Local energies of the spin-1 Heisenberg chain with a field along z

Each site n ∈ ℤ has a spin Sₙ of length 1 (ħ = 1), and

H = Σₙ [Sₙ·Sₙ₊₁ − 1.5 Sᶻₙ].

Bound the ground-state energy per site, e, by Barta's inequality with Jastrow functions.

Bounds are rounded outwards (lower ones down, upper ones and ⟨H⟩ up), but a fraction's decimal after ≈ is rounded to the nearest. Gaps come from the printed bounds.

Turning S₁, S₃, … by π about z leaves no positive off-diagonal element. The ground state is then nonnegative, so for any ψ > 0, e is an average of the local energy Hψ/ψ per site over configurations, and at least its minimum. For spins of length s and z component m, put ψ = φ Π √binomial(2s, s + m). A step from m to m ± 1 then contributes s ∓ m in place of a square root. In patterns, +, 0 and − are m = 1, 0 and −1.

For φ = 1 the local energy is −0.5 on the repeated pattern +, −1 on 0, 2.5 on −, −1.75 on +0, −3 on +−, −13/6 on ++− and −2.375 on +0+−, and a search of all patterns finds nothing lower than −3.

For φ = Πₙ u^((Sᶻₙ)²), lowering Sᶻₙ and raising Sᶻₙ₊₁ multiplies φ by u^(−2Sᶻₙ + 2Sᶻₙ₊₁ + 2) (with the values before the move).

pattern | local energy | at u = 7/5
+ | −0.5 | −0.5000
0 | −u² | −1.9600
− | 2.5 | 2.5000
+0 | −1.75 | −1.7500
+− | −1 − 2u⁻² | −2.0204
+0+− | −1.375 − u⁻² | −1.8852

Each piece of the local energy depends on at most two consecutive spins, so a configuration is a path through overlapping words, and the lowest is a cycle. The table shows a few, including the lowest from a search of them all, the pattern +−, so e ≥ −99/49 ≈ −2.0204. In units of 1/2450, the pieces that depend on a word's last spin and on none later add up to −1225 on ++, −2450 on +0, −1275 on +−, −6125 on 0+, −4802 on 00, 1225 on 0−, −8625 on −+, −2450 on −0, 6125 on −−. With V equal to 0 on +, −1175 on 0, −3675 on −, adding V(word without its first spin) − V(word without its last) brings each to −4950 or more.

For φ = Πₙ u^((Sᶻₙ)²) v^(SᶻₙSᶻₙ₊₁), lowering Sᶻₙ and raising Sᶻₙ₊₁ multiplies φ by u^(−2Sᶻₙ + 2Sᶻₙ₊₁ + 2) v^(−Sᶻₙ₋₁ + Sᶻₙ − Sᶻₙ₊₁ + Sᶻₙ₊₂ − 1).

pattern | local energy | at u = 16/15, v = 11/15
+ | −0.5 | −0.5000
0 | −u²v⁻¹ | −1.5515
− | 2.5 | 2.5000
+0 | −0.75 − v | −1.4833
+− | −1 − 2u⁻²v³ | −1.6932
++− | −5/6 − (4/3)u⁻²v | −1.6927
+000 | −0.875 − 0.25(u²v⁻² + u²) | −1.6884

With words of four spins, the search finds no cycle below the pattern +−, so e ≥ −3251/1920 ≈ −1.6932.

For φ = Πₙ u^((Sᶻₙ)²) v^(SᶻₙSᶻₙ₊₁) w^(SᶻₙSᶻₙ₊₂), lowering Sᶻₙ and raising Sᶻₙ₊₁ multiplies φ by u^(−2Sᶻₙ + 2Sᶻₙ₊₁ + 2) v^(−Sᶻₙ₋₁ + Sᶻₙ − Sᶻₙ₊₁ + Sᶻₙ₊₂ − 1) w^(−Sᶻₙ₋₂ + Sᶻₙ₋₁ − Sᶻₙ₊₂ + Sᶻₙ₊₃).

pattern | local energy | at u = 17/18, v = 3/5, w = 12/13
+ | −0.5 | −0.5000
0 | −u²v⁻¹ | −1.4866
− | 2.5 | 2.5000
+0 | −0.75 − vw⁻² | −1.4542
+− | −1 − 2u⁻²v³w⁻⁴ | −1.6671
+000 | −0.875 − 0.25(u²v⁻²w² + u²w⁻²) | −1.6645
++000 | −0.4 − 0.4v⁻¹w − 0.2(u²v⁻²w + u²w⁻¹) | −1.6661
++−+− | −0.9 − 0.8(u⁻²v + u⁻²v³w⁻²) | −1.6655

With words of six spins, the search finds no cycle below the pattern +−, so e ≥ −1.6671.

A matrix-product state of bond dimension 32 gives e ≤ −1.557. Each row below optimizes one factor for every product of z components of its type, but for the conserved total, whose factor affects only ⟨H⟩ and is tuned for that. The factors printed above were simplified, so a row of the same type can do better. A gap is the distance to −1.557 as a fraction of |e| ≈ 1.557.

products | factors | e ≥ | gap | some lowest patterns | ⟨H⟩ in ψ | time without ⟨H⟩
one site | 1 | −2.00001 | 28% | 0, +− | −1.194 | 0.01 s
pairs, distance ≤ 1 | 2 | −1.691 | 8.6% | +−, ++−, +000 | −1.452 | 0.01 s
pairs, distance ≤ 2 | 3 | −1.666 | 7.0% | +−, +000, ++000 | −1.504 | 0.01 s
pairs, distance ≤ 3 | 4 | −1.664 | 6.9% | +000, ++−+−, ++0000 | −1.508 | 0.03 s
pairs, distance ≤ 4 | 5 | −1.648 | 5.8% | +000, ++00000, ++0−++− | not computed | 0.3 s
degree ≤ 4, distance ≤ 2 | 13 | −1.626 | 4.4% | +00, +0+−, +000 | −1.489 | 0.1 s
degree ≤ 4, distance ≤ 3 | 26 | −1.599 | 2.7% | +000, +++−−, ++−+− | −1.521 | 0.6 s

So local energies and that state give −1.599 ≤ e ≤ −1.557. The lower bound comes from the optimized factors of the row “degree ≤ 4, distance ≤ 3”, by a separate certificate that is not printed. For comparison, locally translation-invariant density matrices on five spins give e ≥ −1.598 (0.2 s). Altogether, with those density matrices, −1.598 ≤ e ≤ −1.557.